A conformal image of the disc, of degree 11 and with twofold symmetry

The region is the image of |z| < 1 under f = z + z³/3 + 2z⁵/15 + 2z⁷/21 + 2z⁹/27 + z¹¹/33. Bound the lowest eigenvalue λ of the continuum −∇² with a hard wall.

Bounds are rounded outwards (lower ones down, upper ones up). Gaps and percentages come from the printed bounds.

Here f′ = 1 + z² + 2z⁴/3 + 2z⁶/3 + 2z⁸/3 + z¹⁰/3. As (1 − z²)f′ = 1 − z⁴/3 − z¹⁰/3 − z¹²/3 has a positive real part, f is close-to-convex and so one-to-one (Kaplan). Pulled back to the disc, with z = r exp(iθ), the problem is −∇²ψ = λ|f′|²ψ. The area is π(1 + 1/3 + 4/45 + 4/63 + 4/81 + 1/99) ≤ 1.54520π, so with j = 2.4048255…, Faber–Krahn gives λ ≥ j²/1.54520 ≥ 3.742. The trial state 1 − r² gives λ ≤ 1/(1/6 + 1/60 + 2/945 + 1/1134 + 2/4455 + 1/15444) ≤ 5.353. The torsion function solves −∇²w₁ = |f′|² term by term:

source | term of w₁ | ∫source×w₁/π
1 | (1 − r²)/4 | 0.152966
r⁴ | (1 − r⁶)/36 | 0.027321
4r⁸/9 | (1 − r¹⁰)/225 | 0.005037
4r¹²/9 | (1 − r¹⁴)/441 | 0.002761
4r¹⁶/9 | (1 − r¹⁸)/729 | 0.001745
r²⁰/9 | (1 − r²²)/4356 | 0.000301
2r² × cos 2θ | (r² − r⁴)/6 × cos 2θ | 0.020019
4r⁶/3 × cos 2θ | (r² − r⁸)/45 × cos 2θ | 0.005609
8r¹⁰/9 × cos 2θ | 2(r² − r¹²)/315 × cos 2θ | 0.002066
8r¹⁴/9 × cos 2θ | 2(r² − r¹⁶)/567 × cos 2θ | 0.001313
4r¹⁸/9 × cos 2θ | (r² − r²⁰)/891 × cos 2θ | 0.000455
4r⁴/3 × cos 4θ | (r⁴ − r⁶)/15 × cos 4θ | 0.002717
4r⁸/3 × cos 4θ | (r⁴ − r¹⁰)/63 × cos 4θ | 0.001512
8r¹²/9 × cos 4θ | 2(r⁴ − r¹⁴)/405 × cos 4θ | 0.000643
4r¹⁶/9 × cos 4θ | (r⁴ − r¹⁸)/693 × cos 4θ | 0.000223
4r⁶/3 × cos 6θ | (r⁶ − r⁸)/21 × cos 6θ | 0.001000
4r¹⁰/3 × cos 6θ | (r⁶ − r¹²)/81 × cos 6θ | 0.000635
4r¹⁴/9 × cos 6θ | (r⁶ − r¹⁶)/495 × cos 6θ | 0.000146
4r⁸/3 × cos 8θ | (r⁸ − r¹⁰)/27 × cos 8θ | 0.000368
2r¹²/3 × cos 8θ | (r⁸ − r¹⁴)/198 × cos 8θ | 0.000126
2r¹⁰/3 × cos 10θ | (r¹⁰ − r¹²)/66 × cos 10θ | 0.000038

The last column adds up to m₁ ≤ 0.22701. The disc with the same torsional rigidity πm₁ has a lower level (Kohler-Jobin), so λ ≥ j²/√(8m₁) ≥ 4.2914. Iterate −∇²wₙ₊₁ = |f′|²wₙ exactly, with mₙ = ∫|f′|²wₙ/π and m₀ = area/π. Then wₙ has the energy m₂ₙ₋₁/m₂ₙ, an upper bound, and the variance m₂ₙ₋₂/m₂ₙ − (m₂ₙ₋₁/m₂ₙ)². From below, Payne–Rayner's (∫ψ)² ≥ (4π/λ)∫ψ² gives λ²ⁿ⁺¹ ≥ 4/m₂ₙ, and Temple can use λ₂ ≥ 7.48, twice Faber–Krahn's bound (Krahn–Szegő).

n | m₂ₙ₋₁ | m₂ₙ | variance | Payne–Rayner | Temple | upper | Temple's gap/upper | time so far
1 | 0.227001 | 0.0441652 | 8.569 | 4.4908 | 1.478 | 5.140 | 71% | 6 ms
2 | 0.00889631 | 0.00180668 | 0.20 | 4.6669 | 4.846 | 4.925 | 1.6% | 40 ms
3 | 0.000367836 | 7.49571×10⁻⁵ | 0.0214 | 4.7350 | 4.8989 | 4.9073 | 0.17% | 0.1 s

The best mixtures of the first two, three and four iterates put λ in [4.865, 4.913], [4.9034, 4.9048] and [4.904688, 4.904694]. Against the last upper bound, Faber–Krahn is 24% too low, and Kohler-Jobin 13%.